Power iteration with two-sided bounds for Rydberg atoms with blockade on a graph of five sites and seven bonds

The bonds ⟨ij⟩ are 1–2, 1–3, 1–4, 2–3, 2–4, 3–4, 4–5. Each atom is 0 or 1 (excited, at energy δ), and bonded atoms are never both excited. Each allowed flip has amplitude −g. Enclose the lowest eigenvalue E₀ for
  (a) g = 1; δ = −2
  (b) g = 2 on site 5 and 1 elsewhere; δ = −1 on site 4 and −4 elsewhere

Bounds are rounded outwards (lower ones down, upper ones up). Percentages come from the rounded numbers as printed.

(a) No off-diagonal element is positive, so by Perron–Frobenius some ground state is nonnegative and has every symmetry. Up to the site permutations (1 2 3) and (1 2), the amplitudes (with their weights) are ψ₁ on 00000 (1), ψ₂ on 10000 (3), ψ₃ on 00010 (1), ψ₄ on 00001 (1), ψ₅ on 10001 (3). The weight w counts the configurations that share an amplitude. H is symmetric for the squared norm Σ wψ², and ⟨H⟩ = Σ wψ(Hψ)/Σ wψ². On the amplitudes, H acts as
  (Hψ)₁ = −3ψ₂ − ψ₃ − ψ₄
  (Hψ)₂ = −ψ₁ − 2ψ₂ − ψ₅
  (Hψ)₃ = −ψ₁ − 2ψ₃
  (Hψ)₄ = −ψ₁ − 2ψ₄ − 3ψ₅
  (Hψ)₅ = −ψ₂ − ψ₄ − 4ψ₅

For any positive ψ, E₀ lies between the least and the greatest ratio Hψ/ψ (Collatz–Wielandt), taken entry by entry. A well-chosen constant minus H amplifies the ground state. Apply −H repeatedly, removing common factors. Each row gives valid bounds, rounded outwards, with the first entry that sets each, and the best are kept:
ψ | Hψ | least ratio | greatest ratio
(1, 1, 1, 1, 1) | (−5, −4, −3, −6, −6) | −6.0000 (ψ₄) | −3.0000 (ψ₃)
(5, 4, 3, 6, 6) | (−21, −19, −11, −35, −34) | −5.8334 (ψ₄) | −3.6666 (ψ₃)
(21, 19, 11, 35, 34) | (−103, −93, −43, −193, −190) | −5.5883 (ψ₅) | −3.9090 (ψ₃)
(103, 93, 43, 193, 190) | (−515, −479, −189, −1059, −1046) | −5.5053 (ψ₅) | −4.3953 (ψ₃)
The last ψ has ⟨H⟩ = (−53045 − 133641 − 8127 − 204387 − 596220)/(10609 + 25947 + 1849 + 37249 + 108300) ≤ −5.4112.

Hence −5.5053 ≤ E₀ ≤ −5.4112, a gap of 6.7% of the trial energy's depth below the best unsymmetrized configuration (at −4). Numerically (uncertified) E₀ ≈ −5.4256, so the lower bound has 85% of the slack.

(b) Now
  (Hψ)₁ = −3ψ₂ − ψ₃ − 2ψ₄
  (Hψ)₂ = −ψ₁ − 4ψ₂ − 2ψ₅
  (Hψ)₃ = −ψ₁ − ψ₃
  (Hψ)₄ = −2ψ₁ − 4ψ₄ − 3ψ₅
  (Hψ)₅ = −2ψ₂ − ψ₄ − 8ψ₅

Apply −1 − H repeatedly:
ψ | Hψ | least ratio | greatest ratio
(1, 1, 1, 1, 1) | (−6, −7, −2, −9, −11) | −11.0000 (ψ₅) | −2.0000 (ψ₃)
(5, 6, 1, 8, 10) | (−35, −49, −6, −72, −100) | −10.0000 (ψ₅) | −6.0000 (ψ₃)
(30, 43, 5, 64, 90) | (−262, −382, −35, −586, −870) | −9.6667 (ψ₅) | −7.0000 (ψ₃)
(232, 339, 30, 522, 780) | (−2091, −3148, −262, −4892, −7440) | −9.5385 (ψ₅) | −8.7333 (ψ₃)
The last ψ has ⟨H⟩ = −23657712/2497171 ≤ −9.4738.

Hence −9.5385 ≤ E₀ ≤ −9.4738, a gap of 4.4% of the trial energy's depth below the best unsymmetrized configuration (at −8). Numerically E₀ ≈ −9.4763, so the lower bound has 96% of the slack.